Raising a lower bound with T1 and T2 operators, a few at a time: 7 electrons in 7 orbitals of TiNH⁻

TiNH⁻. It lies along z. Bond lengths in Å: Ti–N 1.72. We keep 7 electrons in 7 localized ROHF/def2-SVP orbitals of the doublet, and freeze the other 24. Filled in the mean field: 1 = πx(Ti–N), 2 = πy(Ti–N), 3 = s(Ti). Half filled: 4 = dxy(Ti). Empty: 5 = πx*(Ti–N), 6 = πy*(Ti–N), 7 = outer s(Ti). Outer orbitals lie beyond the valence shells.

Let a_p and b_p remove an up and a down electron from orbital p, and E_pq = a_p†a_q + b_p†b_q. Then H = Σ h_pq E_pq + ½ Σ (pq|rs) (E_pq E_rs − δ_qr E_ps) is defined by these rounded integrals, with h_pq = h_qp and (pq|rs) = (qp|rs) = (rs|pq). Any others are set to zero. That can drop small repulsion integrals, apart from their mean field, which we add to h. With that and the rounding, this H is only a model of the active space. Energies are in millihartree.
h11 = −2324, h22 = −2324, h33 = −1314, h44 = −2073, h55 = −2078, h66 = −2078, h77 = −981, h15 = 60, h26 = 60, h37 = 289
(11|11) = 525, (11|22) = 479, (11|33) = 196, (11|44) = 322, (11|55) = 389, (11|66) = 371, (11|77) = 171, (22|22) = 525, (22|33) = 196, (22|44) = 322, (22|55) = 371, (22|66) = 389, (22|77) = 171, (33|33) = 218, (33|44) = 273, (33|55) = 259, (33|66) = 259, (33|77) = 182, (44|44) = 691, (44|55) = 569, (44|66) = 569, (44|77) = 233, (55|55) = 572, (55|66) = 532, (55|77) = 223, (66|66) = 572, (66|77) = 223, (77|77) = 160
(12|12) = 23, (13|13) = 6, (14|14) = 4, (15|15) = 91, (16|16) = 7, (23|23) = 6, (24|24) = 4, (25|25) = 7, (26|26) = 91, (34|34) = 6, (35|35) = 6, (36|36) = 6, (37|37) = 32, (45|45) = 22, (46|46) = 22, (47|47) = 5, (56|56) = 20, (57|57) = 6, (67|67) = 6
(11|15) = −86, (11|26) = −72, (11|37) = −36, (22|15) = −72, (22|26) = −86, (22|37) = −36, (33|15) = 28, (33|26) = 28, (33|37) = −51, (44|15) = 111, (44|26) = 111, (44|37) = −98, (55|15) = 69, (55|26) = 61, (55|37) = −86, (66|15) = 61, (66|26) = 69, (66|37) = −86, (77|15) = 23, (77|26) = 23, (77|37) = −36
(12|16) = −7, (12|25) = −7, (12|34) = 2, (12|47) = −2, (12|56) = 9, (13|24) = 2, (13|57) = −2, (14|23) = 2, (14|45) = 8, (15|26) = 76, (15|37) = −22, (16|25) = 7, (16|56) = 4, (17|35) = −2, (23|67) = −2, (24|46) = 8, (25|56) = 4, (26|37) = −22, (27|36) = −2, (34|47) = −5, (34|56) = 3, (35|57) = −5, (36|67) = −5, (45|67) = −2, (46|57) = −2, (47|56) = −3

E₀ is the lowest energy of this finite-basis H for 7 electrons with total spin 1/2. ⟨H⟩ is linear in the moments γ_pq = ⟨E_pq⟩ and Γ(pq|rs) = ⟨E_pq E_rs⟩ − δ_qr γ_ps, the spin-free one- and two-electron reduced density matrices (RDMs). As H is real, we can take the state to be real, with γ_pq = γ_qp and Γ(pq|rs) = Γ(rs|pq) = Γ(qp|sr). Minimizing ⟨H⟩ over all values of the moments that meet a chosen set of necessary conditions is a semidefinite program, and gives a lower bound (the variational 2-RDM method, or bootstrap).

Our operators are the excitations E_pq, the triplet excitations M_pq = √6 b_p†a_q, the singlet pairs S_pq = b_q a_p + b_p a_q, the triplet pairs T_pq = √6 a_q a_p, the hole pairs S† and T†, and c_p = √2 a_p and c†. The square roots only clear fractions. Averaging a state over all directions of its spin leaves γ and Γ unchanged, so we always do so, for trial states too. Then γ and Γ determine the averages of our operators' products, through ⟨a_p†a_q⟩ = γ_pq/2, ⟨a_p†b_r†b_s a_q⟩ = [2Γ(pq|rs) + Γ(ps|rq)]/6 and ⟨a_p†a_r†a_s a_q⟩ = [Γ(pq|rs) − Γ(ps|rq)]/6, and the same with a and b exchanged.

The N-representability conditions that we impose are:
- Sum rules, two for the number of electrons and one for the total spin: Σ γ_pp = 7, Σ_r Γ(pq|rr) = 6γ_pq and Σ Γ(pq|qp) = −12.
- The square O†O has ⟨O†O⟩ ≥ 0 for every real combination O of the operators in a chosen basis, so that their moment matrix ⟨A†B⟩ is positive semidefinite. It has a block for each type of operator, and the constant 1 counts as type E. Complete blocks give the P (S, T), Q (S†, T†) and G (E, M) conditions.

For a cubic operator O, the three-body terms cancel in the anticommutator {O†, O} = O†O + OO†, which we take as its square. So ⟨{O†, O}⟩ ≥ 0 is one more condition on the same moments (Erdahl). Cubic operators in the basis get blocks of their own, with entries ⟨{A†, B}⟩. The blocks Ec and Ma hold the products E_pq c_r (spin 1/2) and M_pq a_r (spin 3/2), and if complete they give the T2 condition. Sc and Ta hold S_pq c_r (spin 1/2) and T_pq a_r (spin 3/2), and give T1. Not all are independent, as S_pq c_r + S_qr c_p + S_rp c_q = 0. As in the T2′ condition, block Ec can also take linear operators L′ and L″, through ⟨(O + L′)†(O + L′) + (O + L″)(O + L″)†⟩ ≥ 0. We still write this as ⟨{O†, O}⟩, counting L′ and L″ among O's terms and marking them, as in c1′ and c1″.

This H is small enough to diagonalize, so we do that first. To make a trial state, we take the main kets of the exact lowest state, and optimize and round their amplitudes. This trial state, which we don't normalize, gives an upper bound. In its kets, pq creates the singlet pair a_p†b_q† + a_q†b_p†, pp creates a_p†b_p†, and a lone p creates a_p†.
ψ = 500|11 22 33 4⟩ − 56|11 33 66 4⟩ − 56|22 33 55 4⟩ + 46|11 26 33 4⟩ + 46|15 22 33 4⟩ − 46|15 26 33 4⟩ − 40|11 22 77 4⟩ + 38|11 22 37 4⟩ + 26|11 33 46 2⟩ + 26|22 33 45 1⟩ + 18|11 22 34 7⟩ + 16|15 33 66 4⟩ + 16|26 33 55 4⟩ + 15|11 26 37 4⟩ + 15|15 22 37 4⟩ − 9|11 37 66 4⟩ − 9|22 37 55 4⟩ − 6|15 26 37 4⟩ + 5|11 66 77 4⟩ + 5|16 33 45 2⟩ + 5|22 55 77 4⟩ + 5|25 33 46 1⟩ + 4|11 24 67 3⟩ + 4|14 22 57 3⟩ + 4|15 26 77 4⟩ − 3|11 22 55 4⟩ − 3|11 22 66 4⟩ − 3|11 33 55 4⟩ − 3|11 36 47 2⟩ − 3|22 33 66 4⟩ − 3|22 35 47 1⟩ + 2|11 24 77 6⟩ − 2|11 34 66 7⟩ + 2|14 22 77 5⟩ − 2|15 66 77 4⟩ − 2|22 34 55 7⟩ − 2|26 55 77 4⟩ + |12 37 56 4⟩ − |15 26 34 7⟩ + |37 55 66 4⟩
Its energy is U ≈ −7550.603, and its correlation energy, counted from its first ket, is 56. The orbitals hold 1.93, 1.93, 1.97, 1.00, 0.07, 0.07 and 0.03 electrons. By the gap we mean U minus the lower bound, and by a gain or loss a rise or fall of the lower bound. We also use E₀ to judge our progress and decide when to stop.

We start with every linear and quadratic operator in the basis. The bound is then −7557.40.

At each step we look for single operators or small groups that would rule out the current minimizer, and shortlist them, mainly by cheap estimates that use ψ. We try each candidate by solving again, and keep the one that raises the bound most per operator. Those that we show or work through are picked afterwards: the winner, and a sample that favours large gains and violations. Choices are made before rounding, and ties or very near ties are broken arbitrarily. Gains, losses and computed bounds follow from the rounded gaps, so a very small gain or loss shows as zero. Moments, matrix entries, weights and other diagnostics are each rounded from unrounded values, so they can disagree in the last digits, or show as zero when small. Numbers are computed in floating point unless they are called proved. Proved bounds are rounded outwards, and the windows between them come from the printed numbers, as do percentages. By the minimizer we mean the optimal moments, taken near their analytic centre if they aren't unique.

The dual solution is a certificate: it writes ⟨H⟩ as the bound plus nonnegative terms, such as weighted squares. A term's slack is its value in ψ, so the slacks add up to the gap and show where the bound, or ψ, falls short. In a tight certificate, an operator's square can therefore have a large weight only if the operator nearly annihilates ψ. A certificate's split into squares isn't unique, so squares that we quote in different places can come from different splits.

Step 1. The gap is 6.80. We try 48 candidates, and show 4.
Terms with most slack, taking at most one from each block: the square of E77 + 0.9 E11 + 0.9 E22 − 5.24 + … with weight 173 has 1.6; the square of M15 + M26 − 0.52 M55 − 0.52 M66 + … with weight 19 has 0.8; the square of S45 + 0.08 S14 + 0.06 S27 − 0.04 S67 + … with weight 25 has 0.6.
The off-diagonal moments that lower the minimizer's energy most, relative to ψ, are Γ(15|15) = −0.24 (−0.20 in ψ; coefficient 91 in ⟨H⟩, counting every term with this moment), Γ(26|26) = −0.24 (−0.20 in ψ; coefficient 91 in ⟨H⟩), Γ(15|26) = −0.329 (−0.306 in ψ; coefficient 152 in ⟨H⟩) and γ37 = 0.1216 (0.1246 in ψ; coefficient 578 in ⟨H⟩).
Gains from some candidates: M53a7 → 0.11; S24c6, S46c2 and S66c4 → 0.10; S44c6 → 0.04; T23a7 → 0.07.
A larger group can help where its members can't. So when progress is slow, we may also add many of a block's operators at once, and repeatedly drop those that the certificate needs least. Of the groups along the way that are small enough for one step (never over 14) and keep over 15% of the gain that the pruning starts with, we take the one that gains most per operator. Blocks that are hardly violated or lack fewer than four operators are left out. A dash means that the operators added gain too little to be worth pruning, or that pruning left no such group. In blocks Ec, Ma and Sc the pruning starts from only 64 of the missing operators.
block | lowest eigenvalue if complete | missing operators | gain from all | group left by pruning | its gain | per operator
Ec | −0.089 | 357 | 5.96 | E11c2, E15c2, E15c6, E26c2, E26c6, E44c2, E44c6, E51c2, E62c2, E66c2, c2′ | 0.62 | 0.056
Ma | −0.040 | 147 | 1.95 | M13a7, M23a7, M53a7, M63a7 | 0.45 | 0.11
Sc | −0.079 | 147 | 3.40 | S13c7, S14c5, S23c7, S24c6, S34c7, S37c1, S37c2, S45c1, S46c2, S55c4, S66c4 | 1.15 | 0.10
Ta | −0.031 | 35 | 0.72 | T13a7, T23a7 | 0.24 | 0.12
We keep T13a7 and T23a7.

If a square averages to −v at the minimizer, forcing it up to zero should raise the bound by about kv²/2, where k is its stiffness. A new operator often gains more than that, since it allows other squares too. One extra solve gives the stiffness of every square: 1/k = gᵀ(∇²Φ)⁻¹g, where g is the gradient of that average with respect to the independent moments, and Φ = −μ Σ log det is the interior-point solver's barrier, summed over the blocks and scalar inequalities, at the central path's point with μ = gap/200.

Step 2. The gap is 6.56. We try 47 candidates, and show 8.
Slack in each block or other part of the certificate, leaving out any that rounds to zero: E 3.1, M 1.2, S 1.5, S† 0.4, T† 0.3, Ta 0.1.
The minimizer has γ77 = 0.048 (0.030 in ψ) and Γ(33|44) = 1.93 (1.97 in ψ). For A = T34a7,
⟨{A†, A}⟩ = 6 − 3γ33 − 3γ44 − 3γ77 + Γ(33|44) + Γ(33|77) − Γ(34|43) − Γ(37|73) + Γ(44|77) − Γ(47|74) = −0.014
So O = A has ⟨{O†, O}⟩ = −0.014, against 0.0009 in ψ.
Adding T34a7 would give the enlarged matrix the lowest eigenvalue −0.014, whose eigenvector's square has stiffness 330, which suggests a gain of 0.03. It gains 0.05.
Other candidates:
add | lowest eigenvector of the enlarged matrix | eigenvalue −v | eigenvector's square in ψ | k | kv²/2 | gain
E22c6, E44c6, E62c2 | 0.9 E44c6 − 0.5 E22c6 + 0.1 E62c2 | −0.0038 | 0.023 | 670 | <0.01 | 0.00
M33a4, M74a7 | 0.9 M74a7 − 0.4 M33a4 | −0.010 | 0.0086 | 130 | 0.01 | 0.01
M53a7 | M53a7 | −0.020 | 0.0041 | 330 | 0.07 | 0.07
M63a7 | M63a7 | −0.020 | 0.0041 | 330 | 0.07 | 0.07
T15a6 | T15a6 | −0.0018 | 0.0084 | 1300 | <0.01 | 0.00
T25a6 | T25a6 | −0.0018 | 0.0084 | 1300 | <0.01 | 0.00
T35a7 | 0.9 T13a7 − 0.4 T35a7 | −0.0086 | 0.0038 | 1500 | 0.06 | 0.08
We keep T35a7, which takes three electrons from s(Ti), πx*(Ti–N) and outer s(Ti). Since T35a7 takes an electron from the nearly empty outer s(Ti), and its adjoint puts an electron into the nearly full s(Ti), both nearly annihilate ψ, and its square averages to only 0.0041 there. The new certificate has T35a7 in the square of T13a7 − 0.38 T35a7, with weight 13, and its cross terms with T35a7 supply 9.4 of the coefficient 56 of Γ(15|33) in ⟨H⟩.

Step 3. The gap is 6.48. We try 48 candidates, and show 11.
(a) The minimizer has γ77 = 0.049 (0.030 in ψ) and Γ(17|71) = −0.043 (−0.027 in ψ; coefficient 0 in ⟨H⟩). For A = S17c5, B = S57c1 and C = S24c5,
⟨{A†, A}⟩ = 4 − 2γ11 − 2γ55 − 2γ77 + Γ(11|55) + 2Γ(11|77) + 2Γ(17|71) + Γ(55|77) = 0.012
⟨{A†, B}⟩ = −2 + γ11 + γ55 + γ77 − Γ(11|77) + Γ(15|51) − Γ(17|71) − Γ(55|77) − Γ(57|75) = 0.048, ⟨{B†, B}⟩ = 4 − 2γ11 − 2γ55 − 2γ77 + Γ(11|55) + Γ(11|77) + 2Γ(55|77) + 2Γ(57|75) = 0.051
⟨{A†, C}⟩ = 2Γ(12|74) + 2Γ(14|72) = 0.02, ⟨{B†, C}⟩ = −Γ(12|74) − Γ(14|72) = −0.01, ⟨{C†, C}⟩ = 4 − 2γ22 − 2γ44 − 2γ55 + 2Γ(22|44) + Γ(22|55) + 2Γ(24|42) + Γ(44|55) = 0.15
So O = A − 0.7B − 0.2C has ⟨{O†, O}⟩ = −0.035, against 0.023 in ψ.
Adding S17c5, S24c5 and S57c1 would give eigenvalue −0.024 and stiffness 150, so we expect 0.04. They gain 0.06, though none of them helps alone.
(b) The minimizer has Γ(11|33) = 3.771 (3.799 in ψ) and γ77 = 0.049 (0.030 in ψ). For A = S17c3 and B = S13c7,
⟨{A†, A}⟩ = 4 − 2γ11 − 2γ33 − 2γ77 + Γ(11|33) + 2Γ(11|77) + 2Γ(17|71) + Γ(33|77) = −0.024
⟨{A†, B}⟩ = −2 + γ11 + γ33 + γ77 − Γ(11|33) − Γ(11|77) − Γ(13|31) − Γ(17|71) + Γ(37|73) = 0.027, ⟨{B†, B}⟩ = 4 − 2γ11 − 2γ33 − 2γ77 + 2Γ(11|33) + Γ(11|77) + 2Γ(13|31) + Γ(33|77) = 0.00
So O = A − 0.6B has ⟨{O†, O}⟩ = −0.056, against 0.0070 in ψ.
Adding S13c7 and S17c3 would give eigenvalue −0.041 and stiffness 150, so we expect 0.13. They gain 0.11, and separately they gain 0.00 and 0.06.
Gains from other candidates: E53c7 → 0.00; M11a4, M54a5 and M74a7 → 0.02; M33a4 and M74a7 → 0.00; M63a7 → 0.06; S17c3 → 0.06; S27c3 → 0.01; T25a6 → 0.01; T34a7 → 0.04; T36a7 → 0.10.
We keep T36a7, which takes three electrons from s(Ti), πy*(Ti–N) and outer s(Ti). Since T36a7 takes an electron from the nearly empty outer s(Ti), and its adjoint puts an electron into the nearly full s(Ti), both nearly annihilate ψ, and its square averages to only 0.0041 there. The new certificate has T36a7 in the square of T23a7 − 0.39 T36a7, with weight 12, and its cross terms with T36a7 supply 9.4 of the coefficient 56 of Γ(26|33) in ⟨H⟩.

Step 4. The gap is 6.38. We try 48 candidates, and show 6.
Gains from some candidates: M53a7 → 0.03; M63a7 → 0.03; S23c7 and S27c3 → 0.07; S23c7, S27c3 and S33c6 → 0.09; S44c5 → 0.01; S44c6 → 0.01.
We again add many operators at once and prune them. In blocks Ec, Ma and Sc the pruning starts from only 64 of the missing operators.
block | lowest eigenvalue if complete | missing operators | gain from all | group left by pruning | its gain | per operator
Ec | −0.087 | 357 | 5.54 | E11c2, E15c2, E15c6, E26c6, E44c2, E44c6, E51c2, E55c6, E62c2, E66c2, c6″ | 0.58 | 0.053
Ma | −0.049 | 147 | 1.54 | M44a5, M51a5, M61a6, M62a5 | 0.24 | 0.060
Sc | −0.067 | 147 | 2.98 | S14c5, S24c6, S34c7, S45c1, S46c2, S55c4, S66c4 | 0.49 | 0.070
Ta | −0.017 | 31 | 0.30 | T14a5, T15a6, T24a6, T25a6, T34a7 | 0.17 | 0.034
We keep S14c5, S24c6, S34c7, S45c1, S46c2, S55c4 and S66c4.

Step 5. The gap is 5.89. We try 48 candidates, and show 5.
Gains from some candidates: E24c4 → 0.01; S13c7 and S17c3 → 0.13; S22c4 → 0.10; S27c6, S45c2 and S67c2 → 0.06; T14a5 → 0.11.
We again add many operators at once and prune them. In blocks Ec, Ma and Sc the pruning starts from only 64 of the missing operators.
block | lowest eigenvalue if complete | missing operators | gain from all | group left by pruning | its gain | per operator
Ec | −0.10 | 357 | 5.05 | E15c5, E15c6, E26c5, E26c6, E33c1, E33c2, E44c1, E44c2, E51c5, E55c1, E66c2, E66c5, E77c1, E77c2 | 0.64 | 0.046
Ma | −0.051 | 147 | 1.37 | M11a4, M22a4, M54a5, M64a6, M74a7 | 0.38 | 0.076
Sc | −0.059 | 140 | 2.49 | S11c7, S13c5, S17c5, S27c6, S33c2, S33c6, S37c2, S44c5, S55c3, S55c7, S57c1, S67c2 | 0.57 | 0.048
Ta | −0.022 | 31 | 0.69 | T14a5, T24a6 | 0.32 | 0.16
We keep T14a5 and T24a6.

Step 6. The gap is 5.57. We try 31 candidates, and show 10.
The minimizer has Γ(44|55) = 0.048 (0.074 in ψ) and γ55 = 0.083 (0.074 in ψ). For A = S45c1, B = S14c5, C = S27c1 and D = S55c4,
⟨{A†, A}⟩ = 4 − 2γ11 − 2γ44 − 2γ55 + Γ(11|44) + Γ(11|55) + 2Γ(44|55) + 2Γ(45|54) = 0.0262
⟨{A†, B}⟩ = −2 + γ11 + γ44 + γ55 − Γ(11|44) − Γ(14|41) + Γ(15|51) − Γ(44|55) − Γ(45|54) = 0.0224, ⟨{B†, B}⟩ = 4 − 2γ11 − 2γ44 − 2γ55 + 2Γ(11|44) + Γ(11|55) + 2Γ(14|41) + Γ(44|55) = 0.094
⟨{A†, C}⟩ = 2Γ(24|75) + 2Γ(25|74) = −0.0112, ⟨{B†, C}⟩ = −Γ(24|75) − Γ(25|74) = 0.0056, ⟨{C†, C}⟩ = 4 − 2γ11 − 2γ22 − 2γ77 + Γ(11|22) + Γ(11|77) + 2Γ(22|77) + 2Γ(27|72) = 0.031
⟨{A†, D}⟩ = 2γ15 + 2Γ(14|45) − 2Γ(15|55) = −0.138, ⟨{B†, D}⟩ = 2γ15 − 2Γ(14|45) − 2Γ(15|44) − 2Γ(15|55) = 0.349, ⟨{C†, D}⟩ = 0, ⟨{D†, D}⟩ = 8 − 4γ44 − 8γ55 + 4Γ(44|55) + 4Γ(55|55) = 3.73
So O = A − 0.6B + 0.4C + 0.1D has ⟨{O†, O}⟩ = −0.0057, against 0.030 in ψ.
Adding S27c1 would give eigenvalue −0.0060 and stiffness 460, so we expect 0.01. It gains 0.02.
Other candidates:
add | eigenvector | −v | in ψ | k | kv²/2 | gain
E24c4 | E24c4 | −0.0025 | 0 | 1500 | <0.01 | 0.01
M53a7 | M53a7 | −0.0087 | 0.0041 | 400 | 0.02 | 0.02
M63a7 | M63a7 | −0.0087 | 0.0041 | 400 | 0.02 | 0.02
S11c4 | 0.8 S45c1 − 0.6 S14c5 + 0.07 S55c4 − 0.07 S11c4 + … | −0.014 | 0.0066 | 1100 | 0.11 | 0.18
S13c6 | 0.7 S45c1 + 0.5 S46c2 − 0.4 S14c5 − 0.1 S13c6 + … | −0.0026 | 0.012 | 1900 | 0.01 | 0.01
S17c3 | S17c3 | −0.019 | 0.015 | 250 | 0.05 | 0.05
S22c4 | 0.8 S46c2 − 0.6 S24c6 + 0.07 S66c4 − 0.07 S22c4 + … | −0.014 | 0.0066 | 1100 | 0.11 | 0.18
S44c2, S44c6 | S44c6 − 0.3 S44c2 | −0.033 | 0 | 180 | 0.10 | 0.11
T34a7 | T34a7 − 0.1 T14a5 − 0.1 T24a6 | −0.014 | 0.0008 | 540 | 0.05 | 0.14
We keep S11c4, which takes three electrons from πx(Ti–N) and dxy(Ti). The new certificate has S11c4 in the square of S45c1 + 0.95 S46c2 − 0.59 S14c5 − 0.05 S11c4 + …, with weight 15, and its cross terms with S11c4 supply 4.8 of the coefficient 16 of Γ(14|45) in ⟨H⟩.

Step 7. The gap is 5.39. We try 30 candidates, and show 8.
(a) The minimizer has γ77 = 0.051 (0.030 in ψ) and Γ(33|44) = 1.93 (1.97 in ψ). For A = T34a7,
⟨{A†, A}⟩ = 6 − 3γ33 − 3γ44 − 3γ77 + Γ(33|44) + Γ(33|77) − Γ(34|43) − Γ(37|73) + Γ(44|77) − Γ(47|74) = −0.013
So O = A has ⟨{O†, O}⟩ = −0.013, against 0.0009 in ψ.
Adding T34a7 would give eigenvalue −0.013 and stiffness 540, so we expect 0.05. It gains 0.12.
(b) The minimizer has Γ(44|66) = 0.048 (0.074 in ψ) and γ66 = 0.083 (0.074 in ψ). For A = S44c6,
⟨{A†, A}⟩ = 8 − 8γ44 − 4γ66 + 4Γ(44|44) + 4Γ(44|66) = −0.020
So O = A has ⟨{O†, O}⟩ = −0.020, against 0 in ψ.
Adding S44c6 would give eigenvalue −0.020 and stiffness 120, so we expect 0.02. It gains 0.02.
(c) The minimizer has Γ(44|66) = 0.048 (0.074 in ψ) and γ66 = 0.083 (0.074 in ψ). For A = S46c2, B = S24c6, C = S16c3 and D = S66c4,
⟨{A†, A}⟩ = 4 − 2γ22 − 2γ44 − 2γ66 + Γ(22|44) + Γ(22|66) + 2Γ(44|66) + 2Γ(46|64) = 0.0251
⟨{A†, B}⟩ = −2 + γ22 + γ44 + γ66 − Γ(22|44) − Γ(24|42) + Γ(26|62) − Γ(44|66) − Γ(46|64) = 0.0216, ⟨{B†, B}⟩ = 4 − 2γ22 − 2γ44 − 2γ66 + 2Γ(22|44) + Γ(22|66) + 2Γ(24|42) + Γ(44|66) = 0.096
⟨{A†, C}⟩ = Γ(14|32) = −0.0195, ⟨{B†, C}⟩ = −Γ(12|34) − Γ(14|32) = 0.006, ⟨{C†, C}⟩ = 4 − 2γ11 − 2γ33 − 2γ66 + Γ(11|33) + 2Γ(11|66) + 2Γ(16|61) + Γ(33|66) = 0.105
⟨{A†, D}⟩ = 2γ26 + 2Γ(24|46) − 2Γ(26|66) = −0.141, ⟨{B†, D}⟩ = 2γ26 − 2Γ(24|46) − 2Γ(26|44) − 2Γ(26|66) = 0.353, ⟨{C†, D}⟩ = 2Γ(16|34) = 0.011, ⟨{D†, D}⟩ = 8 − 4γ44 − 8γ66 + 4Γ(44|66) + 4Γ(66|66) = 3.73
So O = A − 0.5B + 0.2C + 0.09D has ⟨{O†, O}⟩ = −0.0038, against 0.020 in ψ.
Adding S16c3 would give eigenvalue −0.0033 and stiffness 1600, so we expect 0.01. It gains 0.01.
Gains from other candidates: E24c4 → 0.01; S17c3 → 0.04; S22c4 → 0.16; S27c3 → 0.03; S44c1 and S44c5 → 0.09.
We keep S22c4, which takes three electrons from πy(Ti–N) and dxy(Ti).

Step 8. The gap is 5.23. We try 48 candidates, and show 9.
The minimizer has Γ(44|66) = 0.048 (0.074 in ψ) and Γ(26|44) = 0.083 (0.069 in ψ; coefficient 222 in ⟨H⟩). For A = S44c6 and B = S44c2,
⟨{A†, A}⟩ = 8 − 8γ44 − 4γ66 + 4Γ(44|44) + 4Γ(44|66) = −0.017
⟨{A†, B}⟩ = −4γ26 + 4Γ(26|44) = 0.055, ⟨{B†, B}⟩ = 8 − 4γ22 − 8γ44 + 4Γ(22|44) + 4Γ(44|44) = 0.13
So O = A − 0.3B has ⟨{O†, O}⟩ = −0.038, against 0 in ψ.
Adding S44c2 and S44c6 would give eigenvalue −0.035 and stiffness 190, so we expect 0.12. They gain 0.12, and separately they gain 0.00 and 0.02.
Other candidates:
add | eigenvector | −v | in ψ | k | kv²/2 | gain
E14c4 | E14c4 | −0.0032 | 0 | 1500 | 0.01 | 0.01
M23a7, M63a7 | M63a7 − 0.2 M23a7 | −0.011 | 0.0042 | 530 | 0.03 | 0.05
M53a7 | M53a7 | −0.0068 | 0.0041 | 400 | 0.01 | 0.01
M63a7 | M63a7 | −0.0068 | 0.0041 | 400 | 0.01 | 0.01
S13c6 | 0.7 S45c1 + 0.4 S46c2 − 0.4 S14c5 − 0.1 S13c6 + … | −0.0028 | 0.0049 | 1700 | 0.01 | 0.02
S27c1 | 0.6 S45c1 − 0.5 S34c7 + 0.4 S27c1 − 0.4 S14c5 + … | −0.0072 | 0.016 | 410 | 0.01 | 0.02
S44c1, S44c5 | S44c5 − 0.3 S44c1 | −0.035 | 0 | 190 | 0.12 | 0.12
T34a7 | T34a7 − 0.1 T14a5 − 0.1 T24a6 | −0.012 | 0.0008 | 550 | 0.04 | 0.11
We keep T34a7, which takes three electrons from s(Ti), dxy(Ti) and outer s(Ti). The new certificate has T34a7 in the square of T34a7 − 0.54 T14a5 − 0.54 T24a6, with weight 13.

Step 9. The gap is 5.12. We try 48 candidates, and show 6.
Gains from some candidates: M41a6 and M42a5 → 0.07; S44c1 and S44c5 → 0.17; S44c5 → 0.04; T13a6 → 0.06; T14a6 and T24a5 → 0.10; T23a5 → 0.06.
We again add many operators at once and prune them. In blocks Ec, Ma and Sc the pruning starts from only 64 of the missing operators.
block | lowest eigenvalue if complete | missing operators | gain from all | group left by pruning | its gain | per operator
Ec | −0.095 | 357 | 4.28 | E11c2, E15c2, E15c6, E26c6, E44c2, E44c6, E51c2, E55c6, E62c2, E66c2, c6″ | 0.95 | 0.086
Ma | −0.040 | 147 | 0.87 | M11a4, M22a4, M54a5, M64a6 | 0.12 | 0.030
Sc | −0.063 | 138 | 1.82 | S33c4, S44c5, S44c6, S47c3, S77c4 | 0.41 | 0.082
Ta | −0.016 | 28 | 0.24 | T14a6, T23a5, T24a5 | 0.16 | 0.053
We keep E11c2, E15c2, E15c6, E26c6, E44c2, E44c6, E51c2, E55c6, E62c2, E66c2 and c6″.

Step 10. The gap is 4.17. We try 31 candidates, and show 9.
Slack by part: E 2.22, M 0.64, S 0.27, S† 0.21, T 0.01, T† 0.07, Ec 0.47, Sc 0.16, Ta 0.12.
Terms with most slack: the square of E22 + 0.92 E11 − 0.79 E15 − 4.83 + … with weight 138 has 1.0; the square of c6″ − 0.96 E44c6 − 0.71 E44c2 − 0.46 E15c2 + … with weight 20 has 0.5; the square of M26 + 0.92 M15 − 0.66 M37 − 0.38 M77 + … with weight 13 has 0.40.
Off the diagonal, the energy is lowered most by γ37 = 0.119 (0.125 in ψ; coefficient 578 in ⟨H⟩), Γ(37|66) = 0.036 (0.021 in ψ; coefficient −172 in ⟨H⟩) and Γ(15|26) = −0.321 (−0.306 in ψ; coefficient 152 in ⟨H⟩).
The minimizer has Γ(55|77) = 0.028 (0.007 in ψ). For A = M53a7,
⟨{A†, A}⟩ = 3γ55 − 2Γ(33|55) + Γ(33|77) − Γ(35|53) − Γ(37|73) − 2Γ(55|77) − Γ(57|75) = −0.011
So O = A has ⟨{O†, O}⟩ = −0.011, against 0.0041 in ψ.
Adding M53a7 would give eigenvalue −0.011 and stiffness 450, so we expect 0.03. It gains 0.05.
Other candidates:
add | eigenvector | −v | in ψ | k | kv²/2 | gain
E16c1 | 0.6 E44c6 − 0.4 c6″ + 0.4 E44c2 + 0.2 E16c1 + … | −0.0018 | 0.0081 | 19000 | 0.03 | 0.08
E26c2 | 0.6 E44c6 − 0.4 c6″ + 0.4 E44c2 + 0.2 E26c2 + … | −0.0014 | 0.0078 | 18000 | 0.02 | 0.05
E56c5 | 0.6 c6″ − 0.5 E44c6 − 0.4 E44c2 + 0.08 E56c5 + … | −0.00066 | 0.0073 | 110000 | 0.02 | 0.04
E73c2 | 0.5 c6″ − 0.5 E44c6 − 0.4 E44c2 + 0.03 E73c2 + … | −0.0037 | 0.0048 | 65000 | 0.44 | 0.25
E73c6 | 0.5 c6″ − 0.5 E44c6 − 0.3 E44c2 + 0.1 E73c6 + … | −0.0037 | 0.0084 | 29000 | 0.20 | 0.23
S17c3 | S17c3 | −0.0086 | 0.015 | 290 | 0.01 | 0.02
S33c7 | S33c7 | −0.0083 | 0.00052 | 270 | 0.01 | 0.01
S44c5 | S44c5 | −0.035 | 0 | 90 | 0.06 | 0.09
We keep E73c2, which takes two electrons from πy(Ti–N) and s(Ti) and puts one into outer s(Ti).

At steps 2 and 6 we also tried adding many operators at once and pruning them, but got no better small group. With 28 operators added, the bound is −7554.52 and the gap is 3.92. We stop here to keep the program small.

To judge what completing one block would gain, we can add up kv²/2 over the negative eigenvectors that it would have at the last minimizer:
block | lowest eigenvalue | Σ kv²/2 | gain
Ma | −0.041 | 1.3 | 0.96
Sc | −0.056 | 2.2 | 1.37
Ta | −0.014 | 0.14 | 0.20
Completing every cubic block would leave a gap of 0.826.

Call an orbital full if it holds over 1.5 electrons in ψ, empty if under 0.5, and otherwise half-full. This is what the bound loses when a whole class of operators is taken out of the basis, leaving aside the constant and any linear operators:
block | takes electrons from | puts them into | operators | loss
Ec | full, full | full | 1 | 0.47
Ec | empty, full | full | 1 | 0.52
Ec | empty, empty | full | 2 | 0.24
Ec | full, half-full | half-full | 1 | 0.37
Ec | empty, half-full | half-full | 1 | 0.95
Ec | full, full | empty | 3 | 1.09
Ec | empty, empty | empty | 1 | 0.50
Ec | empty, full | empty | 1 | 0.46
Sc | full, full, half-full | – | 2 | 0.33
Sc | empty, full, half-full | – | 5 | 1.66
Sc | empty, empty, half-full | – | 2 | 0.37
Ta | empty, full, full | – | 2 | 0.04
Ta | empty, full, half-full | – | 3 | 0.25
Ta | empty, empty, full | – | 2 | 0.02

The sum-of-squares certificate for the conditions that we chose, rounded to rational numbers and verified in exact arithmetic, proves E₀ ≥ −7554.53. These are some of its main squares:
weight | operator | slack
160 | E22 + 0.9 E11 − 0.75 E26 − 4.39 + … | 0.80
79 | E77 + 0.86 E33 + 0.53 E37 − 1.7 + … | 0.24
54 | E15 + 0.33 E66 − 0.32 E26 − 0.25 + … | 0.12
22 | c6″ − 0.96 E44c6 − 0.75 E44c2 − 0.6 E15c2 + … | 0.34
15 | S45c1 − 0.55 S14c5 − 0.52 S34c7 + 0.29 S46c2 + … | 0.09
12 | S46c2 − 0.49 S24c6 − 0.29 S34c7 + 0.06 S66c4 + … | 0.11
The sum E33 + E77 counts the electrons in s(Ti) and outer s(Ti) together, and that number fluctuates much less than its parts: its variance is 0.00026 in ψ, against 0.041 for E77 alone.

With the trial state, we have proved −7554.53 ≤ E₀ ≤ −7550.60, a window of 3.93, or 7.0% of ψ's correlation energy. Our earlier diagonalization gave E₀ ≈ −7550.74, so the lower bound is off by 3.79 and the upper by 0.14.